A Delsarte–Yudin test of the tensor product of simplices with 5 and 5 vertices with all antipodes as a ground state of 1/(r² + 2) on S¹⁵

N = 50 classical particles lie on the unit sphere in ℝ¹⁶, and r is the chord between two. The energy E sums 1/(r² + 2) over all 1225 pairs, and E₀ is its minimum. The candidate is the tensor products of unit vectors to the vertices of regular simplices of 5 and 5 points, together with their negatives.

Bounds are rounded outwards (lower ones down, upper ones up). Unlike other decimals, differences from a bound (also as percentages) use its printed value.

Inner products multiply. Changing a factor contributes −1/4 and −1/4 respectively, in 4 and 4 ways. The negatives repeat each count with the opposite sign.

With t = x·y = 1 − r²/2, a pair has f(t) = 1/(4 − 2t). The zonal polynomials of S¹⁵ are P₁ = t, P₂ = (16t² − 1)/15, P₃ = (6t³ − t)/5, P₄ = (120t⁴ − 36t² + 1)/85, … Decimals are calculated from unrounded values, and then rounded.
t | partners n | f | P₂ | P₃ | P₄
−1 | 1 | 1/6 | 1 | −1 | 1
−1/4 | 8 | 2/9 | 0 | 1/32 | −5/544
−1/16 | 16 | 8/33 | −1/16 | 25/2048 | 83/8192
1/16 | 16 | 8/31 | −1/16 | −25/2048 | 83/8192
1/4 | 8 | 2/7 | 0 | −1/32 | −5/544
So E/N = ½ Σ n f = 525817/85932. The candidate's structure factors S_k = 1 + Σ n P_k are S₁ = 0, S₂ = 0, S₃ = 0, S₄ = 9475/4352, so it's a 3-design. Any configuration's S_k are sums of squares, and for h = Σ c_k P_k,
2E/N = 50c₀ − h(1) + Σ n (f − h) + Σ_(k≥1) c_k S_k.
A bound needs h ≤ f and c₁, c₂, … ≥ 0.

In an ideal 3-design, the 49 partners would have Σt = −1, Σt² = 17/8, Σt³ = −1. Gauss quadrature puts them at the roots of 88t² + 40t − 3, that is at −0.5201, 0.0655, with weights 7.19, 41.81. Let h touch f nearby. The divided differences of f at −1/2, −1/2, 1/10, 1/10 are
order 0: 1/5, 1/5, 5/19, 5/19
order 1: 2/25, 2/19, 50/361
order 2: 4/95, 20/361
order 3: 8/361
Newton's products expand as
t + 1/2 = 1/2 + P₁
(t + 1/2)² = 5/16 + P₁ + (15/16) P₂
(t + 1/2)²(t − 1/10) = 1/32 + (19/60) P₁ + (27/32) P₂ + (5/6) P₃
So h = 2291/9025 + (184/1425) P₁ + (21/361) P₂ + (20/1083) P₃. The slack f − h = (8/361)(t + 1/2)²(t − 1/10)²/(2 − t) is nonnegative on [−1, 1). Hence E₀/N ≥ (50c₀ − h(1))/2 = (50 × 2291/9025 − 4148/9025)/2, and
6.11645 ≤ E₀/N ≤ 6.11899.

These bounds differ by 0.00254, which is 2.4% of the 0.106 saved over random positions. Of the slack, 44.1% comes from t = −1, 11.9% from t = −1/4, 17.1% from t = −1/16, 1.6% from t = 1/16 and 25.3% from t = 1/4. The candidate is not a ground state: numerical descent reaches a verified E/N ≤ 6.11779, which is below the candidate's E/N by 0.00120, or 47% of the gap. So 6.11645 ≤ E₀/N ≤ 6.11779.

Lower degrees give 6.063 (degree 1, contacts at −0.02) and 6.107 (degree 2, contacts at −1, 0.023).